A moment hierarchy for spins 5/2 on a ring of 8 with a dangling site on each vertex

All 16 sites have spin s = 5/2. H = Σ J Sᵢ·Sⱼ over 16 bonds:
J = 1 on 1–2, 1–8, 1–9, 2–3, 2–10, 3–4, 3–11, 4–5, 4–12, 5–6, 5–13, 6–7, 6–14, 7–8, 7–15, 8–16
It has 2.8×10¹² states and 16 site symmetries. Enclose its ground-state energy E₀.

Bounds are rounded outwards (lower ones down, upper ones up). Gaps and percentages come from the printed bounds.

Luttinger–Tisza. As a matrix, J + diag(μ) ⪰ 0 for μ = 3 on {1…8} and 1 on {9…16}. Then H + ½Σ μSᵢ² is a sum of squares, and E₀ ≥ −½Σ μ s(s+1) = −½(8×3×8.75 + 8×1×8.75) ≥ −140.00. With s² instead, unentangled states have ⟨H⟩ ≥ −100.00.

Or split H into solvable pieces and their symmetry images, and add up the minima. S(A) sums the spins on the sites A:
  0.5 S₁·S(2,9) ≥ −0.5×(5/2)×(5 + 1) = −7.5 [16 images]
Pairs in several pieces get their full J: 2×0.5 = 1 on 1–2, 1–9 (and pairs equivalent by symmetry). So E₀ ≥ −16×7.5 = −120. Luttinger–Tisza's optimum would make 0.5 S₁·S(2,9) ≈ −8.8, below its minimum.

From above, couple spins of sizes a and b to c (a ⊗ b → c), step by step. In a coupled state Sᵢ acts as gᵢS(A) (projection theorem), with g = 1 at first. Joining A to B adds the energy K times the product S(A)·S(B), where K = Σ J gᵢgⱼ over the bonds between them:
  Align S(1,7,16) to 15/2: g = 1/3.
  Align S(3,10) to 5: g = 1/2.
  Align S(4,6,13) to 15/2: g = 1/3.
  Align S(9,11,15) to 15/2: g = 1/3.
  Align S(12,14) to 5: g = 1/2.
  S(1,7,16) with S₈, 15/2 ⊗ 5/2 → 5: product (30 − 63.75 − 8.75)/2 = −21.25, K = 3×1×(1/3) = 1, energy −21.25; g scales by (63.75 − 21.25)/30 = 17/12 and −5/12.
  S(1,7,8,16) with S(3,10), 5 ⊗ 5 → 10: product (110 − 30 − 30)/2 = 25, K = 0, energy 0; g scales by 1/2 and 1/2.
  S(4,6,13) with S₅, 15/2 ⊗ 5/2 → 5: product (30 − 63.75 − 8.75)/2 = −21.25, K = 3×1×(1/3) = 1, energy −21.25; g scales by (63.75 − 21.25)/30 = 17/12 and −5/12.
  S(1,3,7,8,10,16) with S₂, 10 ⊗ 5/2 → 15/2: product (63.75 − 110 − 8.75)/2 = −27.5, K = 1×(17/72) + 2×1×(1/4) = 53/72, energy −2915/144; g scales by (110 − 27.5)/63.75 = 22/17 and −5/17.
  S(1,2,3,7,8,10,16) with S(12,14), 15/2 ⊗ 5 → 25/2: product (168.75 − 63.75 − 30)/2 = 37.5, K = 0, energy 0; g scales by (63.75 + 37.5)/168.75 = 3/5 and 2/5.
  S(1,2,3,7,8,10,12,14,16) with S(4,5,6,13), 25/2 ⊗ 5 → 15/2: product (63.75 − 168.75 − 30)/2 = −67.5, K = 1×(33/170)×(17/36) + 1×(11/60)×(17/36) + 2×1×(1/5)×(17/36) = 793/2160, energy −793/32; g scales by (168.75 − 67.5)/63.75 = 27/17 and −10/17.
  S(1…8,10,12,13,14,16) with S(9,11,15), 15/2 ⊗ 15/2 → 0: product (0 − 63.75 − 63.75)/2 = −63.75, K = 2×1×(99/340)×(1/3) + 1×(891/2890)×(1/3) = 429/1445, energy −1287/68.
So E₀ ≤ −2×21.25 − 2915/144 − 793/32 − 1287/68 < −106.45, with S = 0.

Matrix-product states of spin 0 keeping 10, 30, 100 and 300 multiplets (16 s) certify E₀ ≤ −111.40, −111.81, −111.837 and −111.837. From below, minimize ⟨H⟩ over moments that obey ⟨O†O⟩ ≥ 0 for O in a growing span of operators, and two commutator conditions that any ground state meets. Quadratics are Sᵢ·Sⱼ, Sᵢ×Sⱼ and the symmetric traceless tensors SᵢᵃSⱼᵇ (also with i = j). Gaps are relative to the best trial energy, −111.837:
  the identity and the 16 spins, which is Luttinger–Tisza with the best μ (13 moments, <0.1 s): E₀ ≥ −140.00, gap 25%
  + quadratics on the 16 bonds (73 moments, <0.1 s): E₀ ≥ −113.10, gap 1.1%
  + quadratics on 40 pairs within distance 2 (197 moments, 0.1 s): E₀ ≥ −112.28, gap 0.40%
  + quadratics on all 120 pairs (529 moments, 0.9 s): E₀ ≥ −112.07, gap 0.21%
  + ⟨[H, Sᵢ·Sⱼ×Sₖ]⟩ = 0 (529 moments, 0.8 s): E₀ ≥ −112.06, gap 0.20%
  + ⟨[O†, [H, O]]⟩ ≥ 0 (529 moments, 2 s): E₀ ≥ −112.02, gap 0.16%
  + Sᵢ(Sⱼ·Sₖ) and Sᵢ·Sⱼ×Sₖ on connected sites (894 moments, 4 s): E₀ ≥ −111.870, gap 0.030%
So −6.9919 ≤ E₀/16 ≤ −6.9898. Entanglement gains at least −100 + 111.837 = 11.837, and the enclosure's width, 0.033, is 0.28% of that.

The quadratics gain 27.93 in reaching −112.07. That bound falls to −114.02 (7% of the gain lost) without Sᵢ·Sⱼ, falls to −130.75 (67% of the gain lost) without Sᵢ×Sⱼ and barely changes without the tensors.

Uncertified mean ⟨Sᵢ·Sⱼ⟩ in the last relaxation (trial state in brackets), for 88 of the 120 pairs:
  distance 1: −6.53 (−6.53) on 8 pairs like 1–2, −7.45 (−7.45) on 8 pairs like 1–9
  distance 2: 5.45 (5.45) on 8 pairs like 1–3, 5.95 (5.95) on 16 pairs like 1–10
  distance 3: −5.16 (−5.17) on 8 pairs like 1–4, −5.59 (−5.60) on 16 pairs like 1–11, −6.39 (−6.38) on 8 pairs like 9–10
  distance 4: 5.07 (5.07) on 4 pairs like 1–5
  distance 5: −5.30 (−5.31) on 8 pairs like 1–13
  distance 6: 5.47 (5.49) on 4 pairs like 9–13
The pieces' gap of 7.3% arises as the trial state's unrounded correlations give 0.5 S₁·S(2,9) ≈ −6.99 against −7.5.

With ⟨H⟩ at most the trial energy, quadratics and commutators certify that in any ground state ⟨Sᵢ·Sⱼ⟩, averaged over the 8 pairs like 1–2, is in [−6.58, −6.45], below the unentangled limit −6.25. Likewise S(S+1) ≤ 3.2, so the total spin is at most 1. As no loop is frustrated, Lieb–Mattis does better, and gives exactly 0.